Ground-state energy in 24 dimensions of jellium with the softened repulsion 1/√(r² + 1)

Identical classical particles lie in 24 dimensions at mean density 1, with the pair energy v(r) = 1/√(r² + 1). A uniform neutralizing background removes the k = 0 Fourier component. Bound e₀, the infimum of the energy per particle e over all periodic configurations, with any cell and any number of particles in it.

Bounds are rounded outwards (lower ones down, upper ones up). Gaps come from the printed bounds, and shares of the slack are rounded so that they add up.

The potential is a mixture of Gaussians, v = ∫ exp(−τr²) dμ with dμ = τ^(−1/2) exp(−τ) dτ/√π. Each is positive and has a positive transform, so it contributes at least the larger of 0 and [(π/τ)¹² − 1]/2, before the background is subtracted. So split v at τ = π into the narrow part s and the wide part w, with ŵ(k) = ∫₀^π (π/τ)¹² exp(−π²k²/τ) dμ. Poisson summation gives
e = b + ½ Σ n s(r) + ½ Σ m ŵ(k),
where n is the mean number of partners at distance r, m ≥ 0 is the Bragg intensity at |k| > 0 (1 for each reciprocal vector of a lattice), and transforms use exp(−2πik·x). Both sums are nonnegative, as in Onsager's argument, so e₀ ≥ b = [−ŝ(0) − w(0)]/2 ≈ (−0.0029072 − 0.9878111)/2, which rounds down to −0.4953592.

Crystals, with both sums taken over all shells and their tails bounded:
crystal | first two r (n) | ½ Σ n s | first two k (m) | ½ Σ m ŵ | e, at most
Leech | 2 (196560), 2.449 (1.68×10⁷) | 0.001024 | 2 (196560), 2.449 (1.68×10⁷) | 0.007319 | −0.487016
D₂₄⁺ | 1.414 (1104), 2 (170064) | 0.005410 | 1.414 (1104), 2 (170064) | 0.770604 | 0.280655
D₂₄* | 1.029 (48), 1.456 (1104) | 0.01005185 | 1.374 (1104), 1.943 (170064) | 1.64546938 | 1.160163
D₂₄ | 1.374 (1104), 1.943 (170064) | 0.0085005 | 1.029 (48), 1.456 (1104) | 109.3486199 | 108.861762
ℤ²⁴ | 1 (48), 1.414 (1104) | 0.014428 | 1 (48), 1.414 (1104) | 223.677258 | 223.196327

The sums can't both be small. For any radial Schwartz function g, Σ n g(r) − Σ m ĝ(k) = ĝ(0) − g(0), so g ≤ s and ĝ ≥ −ŵ give Cohn and Kumar's bound e₀ ≥ b + [ĝ(0) − g(0)]/2. One shell, the same in r and k, satisfies this identity for every cubic in x = πr² times e⁻ˣ if x² − 21x + 91 = 0 and n = m = eˣ/((1/6)x − 1). The larger root is x = 14.89, so r = 2.1769 and n = 1972000. A cubic can thus gain at most (1972000/2)(7.995×10⁻¹⁰ + 4.007×10⁻⁹), which rounds up to 0.00474. With x = πr² and y = πk², the transform takes x, x², x³ times e⁻ˣ to 12 − y, 156 − 26y + y², 2184 − 546y + 42y² − y³ times e⁻ʸ. So
g = (−0.01125 − 0.001613x + 0.0004148x² − (1.654×10⁻⁵)x³) e⁻ˣ has
ĝ = (−0.00202056 − 0.00014096y − 0.00027988y² + (1.654×10⁻⁵)y³) e⁻ʸ.
Interval arithmetic proves both inequalities for this pair, which gains 0.00461472: e₀ ≥ −0.4908.

Optimized polynomials, verified in the same way. Gaps are relative to the correlation energy, 0.4870, by which the upper bound undercuts the 0 of uncorrelated particles. The shells (uncertified) are the first with a weight over 0.001 in the relaxed optimum, the cheapest n, m ≥ 0 that obey Poisson's formula to that degree. No configuration need have them.
degree | r (n) | k (m) | lower bound | gap | seconds
3 | 2.177 (1.97×10⁶) | 2.177 (1.97×10⁶) | −0.49063 | 0.74% | 0.06
7 | 2.073 (5.25×10⁵), 2.66 (1.71×10⁸) | 2.073 (5.25×10⁵), 2.66 (1.71×10⁸) | −0.48864 | 0.33% | 0.1
11 | 2.033 (3.07×10⁵), 2.543 (4.85×10⁷) | 2.032 (3.07×10⁵), 2.543 (4.85×10⁷) | −0.487755 | 0.15% | 0.1
19 | 2.007 (216714), 2.471 (2.15×10⁷) | 2.007 (216714), 2.471 (2.15×10⁷) | −0.487187 | 0.035% | 0.2
Degree 31 gave no better verified bound. So −0.487187 ≤ e₀ ≤ −0.487016. Cohn, Kumar, Miller, Radchenko and Viazovska proved the Leech lattice optimal for every Gaussian, so it is the true ground state here.

On the Leech crystal, the slack n (s − g)/2 or m (ŵ + ĝ)/2 of the last g is shared as 1.2% at r = 2, 3.8% at r = 2.449, 8.8% at r = 2.828, 2.7% at k = 2, 5.1% at k = 2.449, 10.3% at k = 2.828 and 68.1% farther out.

With the g of degree 19, Σ n (s − g) is at most twice the gap of 0.000171 in any configuration at least as good as the best crystal here. For r ≤ 1.6, s − g ≥ 4.8×10⁻⁶, so a particle averages at most 72 partners there, where an ideal gas has 153.